Entropy of a four-colour plaquette model on the square lattice

Each site of the infinite square lattice has one of the colours a, b, c, d. Counting the distinct colours in it, each 2×2 block has Boltzmann weight 1 with one colour, two colours or three colours; and is otherwise forbidden. Bound κ = lim Z^(1/N), where Z sums these weights on a rectangle of N sites with free boundaries. The entropy per site is ln κ.

Bounds are rounded outwards (lower ones down, upper ones up). Gaps and percentages come from the printed numbers.

Let λₙ and μₙ be the growth factors of Z per row on an open strip and on a cylinder, with rows of n sites. Building Z column by column instead uses a matrix S that is symmetric, because the weights are mirror symmetric. Rayleigh's principle for S, with half of a strip as trial vector, gives κ^(n−m) ≥ λₙ/λₘ for odd m < n, and tr Sⁿ gives κⁿ ≤ μₙ for even n (Calkin–Wilf).

Each growth factor is the top eigenvalue of a transfer matrix T. Rows equivalent under spatial symmetry or any permutation of the states form one class. Entry (i, j) sums the weights of all rows of class j that can follow one of class i. Rows that are forbidden, or that nothing can follow, are left out.

Strip of 1, on a alone: λ₁ = 4.
Strip of 2, on aa, ab: T = [4 12; 4 10], so λ₂ = 7 + √57 ≈ 14.550. Closing it changes nothing, so μ₂ = λ₂.
Strip of 3, on aaa, aab, aba, abc: T = [4 24 12 24; 4 22 10 20; 4 20 10 16; 4 20 8 17] maps (57, 50, 45, 44) to (3024, 2658, 2382, 2336), so 2382/45 ≤ λ₃ ≤ 2658/50. Numerically, λ₃ ≈ 53.090.
Cylinder of 3, on aaa, aab, abc: T = [4 36 24; 4 30 16; 4 24 15] has the characteristic factor x³ − 49x² + 6x + 168, so μ₃ ≈ 48.807.
Strip of 4, on aaaa, aaab, aaba, aabb, aabc, abab, abac, abba, abbc, abca, abcd: T = [4 24 24 12 48 12 48 12 24 24 24; 4 22 22 12 44 10 40 10 20 20 20; 4 22 20 10 36 10 36 10 20 16 16; 4 24 20 10 40 10 40 12 24 20 20; 4 22 18 10 37 8 33 10 20 17 17; 4 20 20 10 32 10 32 10 16 12 12; 4 20 18 10 33 8 30 8 17 14 13; 4 20 20 12 40 10 32 10 16 16 16; 4 20 20 12 40 8 34 8 17 17 16; 4 20 16 10 34 6 28 8 17 15 14; 4 20 16 10 34 6 26 8 16 14 17] maps (10, 9, 8, 9, 8, 7, 7, 8, 8, 7, 7) to (1984, 1744, 1562, 1744, 1533, 1396, 1373, 1534, 1533, 1351, 1343), so 1533/8 ≤ λ₄ ≤ 1396/7. Numerically, λ₄ ≈ 193.70.
Cylinder of 4, on aaaa, aaab, aabb, aabc, abab, abac, abcd: T = [4 48 24 96 12 48 24; 4 42 20 72 10 36 16; 4 40 22 72 10 32 16; 4 36 18 66 6 28 14; 4 40 20 48 10 32 8; 4 36 16 56 8 27 10; 4 32 16 56 4 20 17] maps (56, 44, 43, 38, 36, 35, 33) to (9920, 7816, 7674, 6748, 6412, 6187, 5853), so 6187/35 ≤ μ₄ ≤ 7674/43. Numerically, μ₄ ≈ 177.57.

Each eigenvalue lies between a Rayleigh quotient and the largest ratio (Tv)ᵢ/vᵢ of a positive vector (Collatz–Wielandt), and what follows uses those enclosures unrounded, or the exact values. The table takes the best m, and gives the least gap so far in ln κ over the entropy, Δ ≈ 1.29 per site. The time at n = 5 includes finding μ₅.
n | m | κ ≥ | κ ≤ | gap/Δ | time
2 | 1 | 3.6374 | 3.8145 | 3.7% | <0.01 s
3 | 1 | 3.6431 | – | 3.6% | <0.01 s
4 | 3 | 3.6484 | 3.6504 | 0.042% | <0.01 s
5 | 3 | 3.6484 | – | 0.042% | 0.02 s
6 | 5 | 3.648474 | 3.648511 | 0.00079% | 0.09 s
7 | 5 | 3.648474 | – | 0.00079% | 0.1 s
8 | 7 | 3.64847478 | 3.64847562 | 1.8×10⁻⁵% | 2 s
9 | 7 | 3.64847478 | – | 1.8×10⁻⁵% | 2 s

Parity matters here: λ₃/λ₂ = 3.64882 exceeds κ.

Altogether 3.64847478 ≤ κ ≤ 3.64847562, so 1.29430921 ≤ ln κ ≤ 1.29430945. Averaging each interaction independently, like Pauling, gives κ ≈ 4 × 29/32 = 3.6250, whose logarithm lies 0.50% of Δ below the lower bound.